Using the spin of an open shell in a 2-RDM bound: 6 electrons in 6 orbitals of triplet para-benzyne with its C6–H10 bond stretched to 2.00 Å

Triplet para-benzyne (C₆H₄, SMILES [c]1cc[c]cc1, with its heavy atoms numbered from the left), with its C6–H10 bond stretched from 1.08 to 2.00 Å. Bond lengths in Å: C4–C5, C1–C6 1.37; C5–C6 1.40. We keep 6 electrons in 6 localized ROHF/6-31G orbitals of the triplet, and freeze the other 34. Filled in the mean field: 1 = σ(C6–H10), 2 = π(C4–C5–C6). Half filled: 3 = sp(C4), 4 = sp(C1). Empty: 5 = π*(C1–C6–C5), 6 = σ*(C6–H10).

H = Σ h_pq E_pq + ½ Σ (pq|rs)(E_pq E_rs − δ_qr E_ps), where E_pq = a_p†a_q + b_p†b_q, and a and b annihilate up and down electrons. Our bounds are for this finite model, defined by these rounded integrals, with h_pq = h_qp, (pq|rs) = (qp|rs) = (rs|pq) and all others zero. Repulsion integrals under 3 were replaced by their mean field. All energies are in millihartree.
h11 = −1772, h22 = −1818, h33 = −1551, h44 = −1520, h55 = −1533, h66 = −1545, h13 = −34, h14 = −44, h16 = −221, h25 = 62, h34 = 22, h36 = −7, h46 = −33
(11|11) = 467, (11|22) = 241, (11|33) = 157, (11|44) = 243, (11|55) = 317, (11|66) = 474, (22|22) = 392, (22|33) = 316, (22|44) = 219, (22|55) = 345, (22|66) = 255, (33|33) = 591, (33|44) = 169, (33|55) = 226, (33|66) = 165, (44|44) = 576, (44|55) = 334, (44|66) = 259, (55|55) = 434, (55|66) = 346, (66|66) = 514
(12|12) = 5, (13|13) = 4, (14|14) = 16, (15|15) = 16, (16|16) = 161, (23|23) = 9, (25|25) = 67, (26|26) = 5, (36|36) = 7, (45|45) = 13, (46|46) = 21, (56|56) = 17
(11|13) = −17, (11|14) = −29, (11|16) = 16, (11|25) = −53, (11|34) = 5, (11|36) = 24, (11|46) = 31, (22|13) = 13, (22|14) = 9, (22|16) = 67, (22|25) = 36, (22|34) = −3, (22|36) = −12, (33|13) = 28, (33|14) = 8, (33|16) = 27, (33|25) = 33, (33|34) = −10, (33|36) = −37, (44|13) = −3, (44|14) = 46, (44|16) = 40, (44|25) = −33, (44|34) = −10, (44|46) = −64, (55|13) = 5, (55|14) = 20, (55|16) = 110, (55|25) = −39, (55|34) = −3, (55|46) = −13, (66|13) = −17, (66|14) = −26, (66|16) = 23, (66|25) = −61, (66|34) = 5, (66|36) = 25, (66|46) = 33
(12|15) = −8, (12|26) = 4, (12|56) = −8, (13|14) = 4, (13|16) = 15, (13|25) = 4, (13|36) = −4, (13|46) = −4, (14|16) = 28, (14|25) = −3, (14|34) = −3, (14|36) = −5, (14|46) = −14, (15|26) = −8, (15|56) = 15, (16|25) = −31, (16|34) = −3, (16|36) = −12, (16|46) = −23, (25|36) = −5, (26|56) = −8, (34|46) = 3, (36|46) = 4, (45|56) = −4

How cheaply can we narrow the window on the energy E of the lowest triplet, and how much comes from its spin alone? The variational 2-RDM (two-electron reduced density matrix) lower bound, or bootstrap, is a semidefinite program. Its unknowns are the one- and two-body moments (expectation values), and it minimizes ⟨H⟩ under conditions that the true state meets. The moments that it finds, the minimizer, need not be those of any state. They can be taken real, and averaged over spin rotations and the changes of orbitals' signs that leave H unchanged. For an open shell, averaging over rotations makes the program smaller but the bound weaker. We start with the sum rules ⟨N⟩ = 6, ⟨E_pq N⟩ = 6⟨E_pq⟩ and ⟨S²⟩ = 2, and with ⟨O†O⟩ ≥ 0 for every O that removes two electrons (the P condition), adds two (Q) or moves one (G). Our plan from the start is to take the state with Sz = S in place of the average over rotations. In the first step we compare that with some cheap conditions, and then we set a target for the gap. At each later step we try further conditions, going on to larger ones, up to a limit, if none gains much. We shortlist them by their results, and from that list keep the cheapest that meets the target, or else the cheapest that gains at least nine tenths as much as the best.

For orbital 1, say, α1 = a1†a1, β1 = b1†b1, α1′ = 1 − α1, n1 = E11, m1 = 2 − n1, q1 = n1 − 1, S1 is its spin, and s1 and d1 project on single and double occupation. A configuration lists the number of electrons in each orbital. The upper bound comes from a trial state, here the lowest triplet eigenvector, at −6483.847. Its main configurations, with their weights rounded down, are 221100 90.9%, 021102 6.2%, 121101 1.2%, 201120 0.46%, 021201 0.36%, 111111 0.25%. Numbers are computed in floating point unless they are called proved. Proved bounds are rounded outwards. Unproved energies and gains can be off by 1 in their last digit, as we round them so that they add up. Working uses the printed numbers, an expectation value given without working uses the unrounded moments, and a 0 may be a small number rounded.

Step 1. P, Q and G give −6488.581, which leaves a gap of 4.734. We show a few of the moments, rounded, in units of 10⁻⁴. We mostly pick ones that differ a lot from the trial state's, or that a test below depends on.
moment | meaning | trial state | minimizer
q3 | excess electrons in sp(C4) | 5 | −20
m2q3 | holes in π(C4–C5–C6) times excess electrons in sp(C4) | 0 | 85
S1·S3 | spin correlation of σ(C6–H10) and sp(C4) | 10 | 228
S3·S6 | spin correlation of sp(C4) and σ*(C6–H10) | 12 | 240
S4·S6 | spin correlation of sp(C1) and σ*(C6–H10) | −53 | −288
E61 | an electron from σ(C6–H10) to σ*(C6–H10) | −17 | −15
E64 | an electron from sp(C1) to σ*(C6–H10) | 298 | 597
Against the trial state, the minimizer changes the terms of H that move no electrons by +9.03. Among the others, it saves most on moving an electron from sp(C1) to σ*(C6–H10) (−3.74), then an electron from σ(C6–H10) to σ*(C6–H10) (−2.58), then an electron from σ(C6–H10) to sp(C1) (−2.35).

In this step we search separately for inequalities that involve the total spin, and reserve up to two numbered tests for them, even if other kinds of test promise more. To find the other numbered tests, we scan thousands of simple inequalities at the minimizer, and pick a few that it breaks, favouring short ones with a large estimated gain.

(1) While sp(C4) holds one electron, the other orbitals have spin ½ or 3/2, to make 1 in all. Then S3·S = ½(S² + S3² − (S − S3)²) is 1 or −½. So S3·S ≤ s3.
⟨S3·S⟩ = ⟨¾ s3 + S1·S3 + S2·S3 + S3·S4 + S3·S5 + S3·S6⟩ = ¾(9965) + 228 + 28 + 2419 + 28 + 240 ≈ 10417
⟨s3 − S3·S⟩ = 9965 − 10417 = −452, which is impossible. The trial state gives 10.4.

(2) X = α3 + β3 − α2′ takes integer values, so X(X − 1) ≥ 0.
⟨½X(X − 1)⟩ = ⟨α2′ − α2′α3 − α2′β3 + α3β3⟩ = 106 − 65 − 83 + 8 = −34, which is impossible. The trial state gives 13.7. Mixing in 34/47.7 ≈ 71% of the trial state would repair it, so alone it can close at most that much of the gap.

(3) W = S4·S6 − S3·S6 vanishes unless σ*(C6–H10) has an unpaired electron. If only orbital 4 has one too, W ≥ −¾, and if only 3 has, W ≥ −¼. If both have, W is 0 in the quartet and ±½√3 in the doublets. So, rounding down, W ≥ −⅞ s6.
⟨⅞ s6 + S4·S6 − S3·S6⟩ = ⅞(135) + (−288) − 240 ≈ −410, which is impossible. The trial state gives 110. So alone it can close at most 410/520 ≈ 79% of the gap.

Erdahl's T1 condition is ⟨O†O + OO†⟩ ≥ 0 for any sum O of products of three annihilators. The three-body terms cancel. T2 is like T1, but for products of a creator followed by two annihilators. T2′ extends T2 by letting each of its two squares add its own single annihilators, on any of the same orbitals, to O. Braces limit O to some orbitals. Three sets in braces give the orbitals for each of O's three factors. Doublet or quartet limits O to that spin.
A condition's cost is its number of Lagrange multipliers: one for an equation or inequality, and r(r + 1)/2 for each spin block with r rows, which makes 2034 for P, Q and G. Its least eigenvalue is that of its matrix at the current minimizer, in the moments' units, with a row for each distinct product of operators. Its gain is the rise in the bound when we add it and solve again.
Instead of averaging over rotations, we can take the member |ψ⟩ of the multiplet with Sz = S. Its up and down moments are then separate unknowns, the sum rules say that N↑ − 4, N↓ − 2 and S₊ = Σ a_p†b_p annihilate it, and each block has one change in Sz instead of one spin.
To search for good orbitals for a type of condition, we estimate the gains of many choices, solve with up to three of the most promising, and list the best. Other candidates may just take the orbitals of a numbered test. In all we solve with 19 conditions, and list 11.
condition | cost | least eigenvalue | gain
(2) alone | 1 | – | 0.190
(1) alone | 1 | – | 0.193
(3) alone | 1 | – | 0.168
(1) for every choice of orbitals | 6 | – | 0.222
(2) for every choice of orbitals | 30 | – | 0.248
T2′ on {3,5} | 81 | −36 | 0.187
(3) for every choice of orbitals | 120 | – | 0.421
quartet T2 on {1,2,4,5,6} | 1275 | −198 | 1.386
T1 on {2,4,6}{3,5,6}{1,3,4,6} | 1299 | −366 | 2.412
T2 on {1,5,6}†{1,3,4,6}{1,3,4,6} | 1347 | −390 | 1.761
P, Q and G for Sz = S | 5772 | – | 3.204
Taking Sz = S gains most in this table, but we put a low cap on the others' cost. Adding all of T1 instead would gain 4.043 at a cost of 2695. As planned, we take Sz = S from now on, and the gap falls to 1.530. We set a target of 0.3.

Step 2.
moment | meaning | trial state | minimizer
d5 | π*(C1–C6–C5) doubly occupied | 52 | 73
q3n5 | excess electrons in sp(C4) times electrons in π*(C1–C6–C5) | 0 | 47
α1 − β1 | spin density of σ(C6–H10) | 106 | 121
α3 − β3 | spin density of sp(C4) | 9967 | 9920
S3·S6 | spin correlation of sp(C4) and σ*(C6–H10) | 12 | −11

(4) The spin of σ(C6–H10) can couple to π*(C1–C6–C5) only while that holds one electron, and S1·S5 is −¾ in a singlet and ¼ in a triplet. So S1·S5 ≤ ¼ s5.
⟨¼ s5 − S1·S5⟩ = ¼(22) − 12 = −6.5, which is impossible. The trial state gives 2.3.

(5) This tests the amplitude for moving an electron from sp(C4) to σ*(C6–H10) with the T2 operators u = b5†a3b3 and v = b5†a3b6, writing (u,v) for ⟨u†v + vu†⟩.
(u,u) = ⟨α3β3β5′ + α3′β3′β5⟩ = ⟨β5 + α3β3 − α3β5 − β3β5⟩ = 84 + 20 − 84 − 25 = −5, which is already impossible
(v,v) = ⟨α3β5′β6 + α3′β5β6′⟩ = ⟨β5 − α3β5 + α3β6 − β5β6⟩ = 84 − 84 + 693 − 10 = 683
(u,v) = ⟨b6†b3α3 − b6†b3β5⟩ = 93 − 3 = 90
For O = 8u − v, (O,O) = 64(−5) + 683 − 16(90) = −1077, which is impossible. The trial state gives 84.

We can ask that a few orbitals have a positive reduced density matrix, with only the electron numbers and spins that the other orbitals can complete. Its higher moments are new unknowns, shared with any other condition on those orbitals. Spin-resolved P, Q and G count only the part of O|ψ⟩ whose spin equals its Sz = M ≥ 0. With O′ = [S₊, O] and O″ = [S₊, O′], its squared norm is ⟨O†O⟩ − ⟨O′†O′⟩/(2M + 2) + ⟨O″†O″⟩/(2(2M + 2)(2M + 3)).
We solve with 17 conditions, and list 12.
condition | cost | least eigenvalue | gain
(5) alone | 1 | – | 0.156
T2 on {5}†{3}{3,6} | 22 | −16 | 0.190
density matrix of {1,5} | 26 | – | 0.056
(4) for every choice of orbitals | 30 | – | 0.058
T1 on {2,3,6} | 92 | −17 | 0.265
T2 on {1,5} | 116 | −9.3 | 0.029
density matrix of {1,2,5} | 205 | – | 0.505
T1 on {2}{2,3,6}{1,3,4,5,6} | 868 | −18 | 0.438
spin-resolved Q | 906 | −0.11 | 0.001
spin-resolved P | 906 | −0.79 | 0.005
T2 on {1,5,6}†{1,2}{2,5} | 1020 | −20 | 0.389
spin-resolved G | 3960 | −7.8 | 0.069
We keep the density matrix of {1,2,5}, and the gap falls to 1.025.

Step 3.
moment | meaning | trial state | minimizer
m1m2 | holes in σ(C6–H10) times holes in π(C4–C5–C6) | 43 | 97
m2q3 | holes in π(C4–C5–C6) times excess electrons in sp(C4) | 0 | 29
α2 − β2 | spin density of π(C4–C5–C6) | 0 | 7
α3 − β3 | spin density of sp(C4) | 9967 | 9936
S1·S3 | spin correlation of σ(C6–H10) and sp(C4) | 10 | −8

(6) This tests the amplitude for moving two electrons from σ(C6–H10) and π*(C1–C6–C5) to π(C4–C5–C6) and σ*(C6–H10) with the T2 operators u = b1†b2a5, v = a1†a2a5, w = b6†a5b5 and x = b6†a2b2.
(u,u) = ⟨β1′β2α5 + β1β2′α5′⟩ = ⟨β2′ − β1′β2′ + β1′α5 − β2′α5⟩ = 85 − 28 + 32 − 70 = 19
(v,v) = ⟨α1′α2α5 + α1α2′α5′⟩ = ⟨α2′ − α1′α2′ + α1′α5 − α2′α5⟩ = 78 − 16 + 23 − 76 = 9
(w,w) = ⟨α5β5β6′ + α5′β5′β6⟩ = ⟨β6 + α5β5 − α5β6 − β5β6⟩ = 698 + 66 − 21 − 10 = 733
(x,x) = ⟨α2β2β6′ + α2′β2′β6⟩ = ⟨1 − α2′ − β2′ − β6 + α2′β2′ + α2′β6 + β2′β6⟩ = 10000 − 78 − 85 − 698 + 64 + 13 + 14 = 9230
(u,v) = ⟨a1†b2†b1a2⟩ = 8
(u,w) = ⟨−b2†b6†b5b1⟩ = −116
(u,x) = ⟨a5†b6†b1a2⟩ = 334
(v,w) = ⟨−a2†b6†b5a1⟩ = −74
(v,x) = ⟨a5†b6†b2a1⟩ = 226
(w,x) = ⟨a5†b5†b2a2⟩ = −761
For O = 20u + 15v + 4w − x, (O,O) = 400(19) + 225(9) + 16(733) + 9230 + 600(8) + 160(−116) − 40(334) + 120(−74) − 30(226) − 8(−761) = −6109, which is impossible. The trial state gives 3636.

(7) This tests the amplitude for moving an electron from sp(C4) to σ*(C6–H10) with the T1 operators u = b2a3b3 and v = b2a3b6.
(u,u) = ⟨β2α3β3 + β2′α3′β3′⟩ = ⟨β2′ − β2′α3 − β2′β3 + α3β3⟩ = 85 − 82 − 18 + 18 = 3
(v,v) = ⟨β2α3β6 + β2′α3′β6′⟩ = ⟨β2′ − β2′α3 − β2′β6 + α3β6⟩ = 85 − 82 − 14 + 691 = 680
(u,v) = ⟨−b6†b3β2′ + b6†b3α3⟩ = −0 + 95 = 95
For O = 7u − v, (O,O) = 49(3) + 680 − 14(95) = −503, which is impossible. The trial state gives 63.

We solve with 17 conditions, and list 12.
condition | cost | least eigenvalue | gain
(7) alone | 1 | – | 0.076
(6) with any coefficients | 10 | −11 | 0.070
T1 on {2,3,6} | 92 | −10 | 0.119
T2 on {1,6}†{2,5}{2,5} | 116 | −14 | 0.142
T2 on {2,6} | 116 | −0.55 | 0.000
(7) for every choice of orbitals | 120 | – | 0.076
T2 on {5,6}†{5}{1,2} | 176 | −4.4 | 0.044
density matrix of {1,2,4} | 205 | – | 0.055
spin-resolved Q | 906 | −0.78 | 0.006
spin-resolved P | 906 | −0.97 | 0.013
T1 on {2,5}{1,3,6}{2,3,5} | 926 | −16 | 0.453
spin-resolved G | 3960 | −10 | 0.058
We keep T1 on {2,5}{1,3,6}{2,3,5}, and the gap falls to 0.572.

Step 4.
moment | meaning | trial state | minimizer
n5 | electrons in π*(C1–C6–C5) | 135 | 151
q4n5 | excess electrons in sp(C1) times electrons in π*(C1–C6–C5) | 0 | −12
α1 − β1 | spin density of σ(C6–H10) | 106 | 113
α3 − β3 | spin density of sp(C4) | 9967 | 9951
E61E52 | electrons from σ(C6–H10) to σ*(C6–H10) and from π(C4–C5–C6) to π*(C1–C6–C5) | 739 | 868
Against the trial state, the minimizer changes the terms of H that move no electrons by +1.00. Among the others, it saves most on moving two electrons from σ(C6–H10) and π(C4–C5–C6) to π*(C1–C6–C5) and σ*(C6–H10) (−0.79).

(8) This tests the amplitude for moving an electron from σ(C6–H10) to sp(C1) with the T1 operators u = a4b4b5 and v = a1b4b5.
(u,u) = ⟨α4β4β5 + α4′β4′β5′⟩ = ⟨1 − α4 − β4 − β5 + α4β4 + α4β5 + β4β5⟩ = 10000 − 9913 − 110 − 74 + 46 + 66 + 1 = 16
(v,v) = ⟨α1β4β5 + α1′β4′β5′⟩ = ⟨α1′ − α1′β4 − α1′β5 + β4β5⟩ = 717 − 38 − 15 + 1 = 665
(u,v) = ⟨−a4†a1 + a4†a1β4 + a4†a1β5⟩ = −168 + 48 + 0 = −120
For O = 6u + v, (O,O) = 36(16) + 665 + 12(−120) = −199, which is impossible. The trial state gives 28.

We solve with 23 conditions, and list 12. From a long list like this one we also drop some at random, but never the best of all.
condition | cost | least eigenvalue | gain
(8) alone | 1 | – | 0.013
T1 on {1,4,5} | 92 | −5.6 | 0.015
T1 on {6}{1,2,5}{1,2,5,6} | 252 | −4.3 | 0.025
T1 on {1,4,5,6} | 620 | −5.8 | 0.053
T2 on {2,5}†{1,4,6}{1,4,6} | 642 | −5.8 | 0.042
spin-resolved Q | 906 | −0.38 | 0.001
spin-resolved P | 906 | −0.85 | 0.001
T1 on {1,2,5,6}{1,2,5,6}{2,4,5,6} | 2272 | −8.4 | 0.096
T1 on {1,3,4,5,6} | 2660 | −6.0 | 0.201
T1 on {1,2,4,5,6} | 2660 | −8.5 | 0.130
spin-resolved G | 3960 | −7.6 | 0.025
T2′ on {1,2,4,5,6}†{1,5}{2,6} | 5390 | −7.2 | 0.012
We keep T1 on {1,3,4,5,6}, and the gap falls to 0.371.

Step 5.
moment | meaning | trial state | minimizer
m2n5 | holes in π(C4–C5–C6) times electrons in π*(C1–C6–C5) | 235 | 247
α3 − β3 | spin density of sp(C4) | 9967 | 9961
α4 − β4 | spin density of sp(C1) | 9807 | 9802
S4·S5 | spin correlation of sp(C1) and π*(C1–C6–C5) | −1 | 4
E12E65 | electrons from π(C4–C5–C6) to σ(C6–H10) and from π*(C1–C6–C5) to σ*(C6–H10) | 13 | 24

(9) This tests the amplitude for moving two electrons from π(C4–C5–C6) and π*(C1–C6–C5) to σ(C6–H10) and σ*(C6–H10) with the T2 operators u = b1†a2a5, v = b5†a5a6 and w = b2†a2a6.
(u,u) = ⟨β1′α2α5 + β1α2′α5′⟩ = ⟨α2′ − β1′α2′ + β1′α5 − α2′α5⟩ = 71 − 20 + 17 − 66 = 2
(v,v) = ⟨α5β5′α6 + α5′β5α6′⟩ = ⟨β5 − α5β5 + α5α6 − β5α6⟩ = 72 − 54 + 10 − 21 = 7
(w,w) = ⟨α2β2′α6 + α2′β2α6′⟩ = ⟨α2′ − α2′β2′ − α2′α6 + β2′α6⟩ = 71 − 54 − 14 + 19 = 22
(u,v) = ⟨a6†b1†b5a2⟩ = 8
(u,w) = ⟨−a6†b1†b2a5⟩ = −11
(v,w) = ⟨−a2†b5†b2a5⟩ = −11
For O = 4u − 2v + w, (O,O) = 16(2) + 4(7) + 22 − 16(8) + 8(−11) − 4(−11) = −90, which is impossible. The trial state gives 34. So alone it can close at most 90/124 ≈ 73% of the gap.

(10) This tests the amplitude for moving an electron from σ(C6–H10) to σ*(C6–H10) with the T1 operators u = b1b2a6, v = a2b2b5 and w = b2a6b6.
(u,u) = ⟨β1β2α6 + β1′β2′α6′⟩ = ⟨α6 + β1′β2′ − β1′α6 − β2′α6⟩ = 817 + 10 − 780 − 19 = 28
(v,v) = ⟨α2β2β5 + α2′β2′β5′⟩ = ⟨β5 + α2′β2′ − α2′β5 − β2′β5⟩ = 72 + 54 − 57 − 67 = 2
(w,w) = ⟨β2α6β6 + β2′α6′β6′⟩ = ⟨β2′ − β2′α6 − β2′β6 + α6β6⟩ = 73 − 19 − 8 + 653 = 699
(u,v) = ⟨−a6†b1†b5a2⟩ = −8
(u,w) = ⟨−b6†b1β2′ + b6†b1α6⟩ = −(−3) + 133 = 136
(v,w) = ⟨−a6†b6†b5a2⟩ = −2
For O = 5u + 5v − w, (O,O) = 25(28) + 25(2) + 699 + 50(−8) − 10(136) − 10(−2) = −291, which is impossible. The trial state gives 67.

We solve with 14 conditions, and list 12.
condition | cost | least eigenvalue | gain
(9) alone | 1 | – | 0.006
(10) with any coefficients | 6 | −5.5 | 0.008
density matrix of {2,5,6} | 205 | – | 0.005
T1 on {1,2,5,6} | 620 | −6.7 | 0.019
spin-resolved P | 906 | −0.35 | 0.001
spin-resolved Q | 906 | −0.10 | 0.000
T2 on {1,2,5}†{2,6}{5,6} | 1020 | −5.3 | 0.012
T1 on {1,2,4,5,6} | 2660 | −7.3 | 0.062
spin-resolved G | 3960 | −6.0 | 0.016
T2 on {1,2,5,6}†{5,6}{1,2,5,6} | 5112 | −8.6 | 0.018
all of T1 | 8610 | −8.3 | 0.223
T2 on {1,2,5,6}†{1,2,6}{2,4,5,6} | 14904 | −11 | 0.045
We keep all of T1, and the gap falls to 0.148.

That meets the target. All three spin-resolved conditions, in place of our additions, would leave 1.458. Leaving out each addition in turn would lose 0.000, 0.000, 0.000 and 0.223. So T1 on {1,3,4,5,6}, the costliest that the target can spare, could now be dropped, which would save 2660 and leave a gap of 0.148. For comparison, P, Q and G for Sz = S would leave 0.017 with all of T2′ at a cost of 109632.

For the conditions that we kept, the Lagrange multipliers write H as a constant plus terms with nonnegative expectation values (a sum-of-squares certificate, too long to print). Rounding them and the trial state, checking in exact arithmetic and rounding the result outwards proves −6483.996 ≤ E ≤ −6483.847.
Evaluating the certificate in the trial state shows where the remaining gap is, rounded so as to add up: 0.011 in P, 0.006 in Q, 0.076 in G, 0.004 in the density matrix of {1,2,5} and 0.051 in all of T1. The other conditions have under 0.001 each.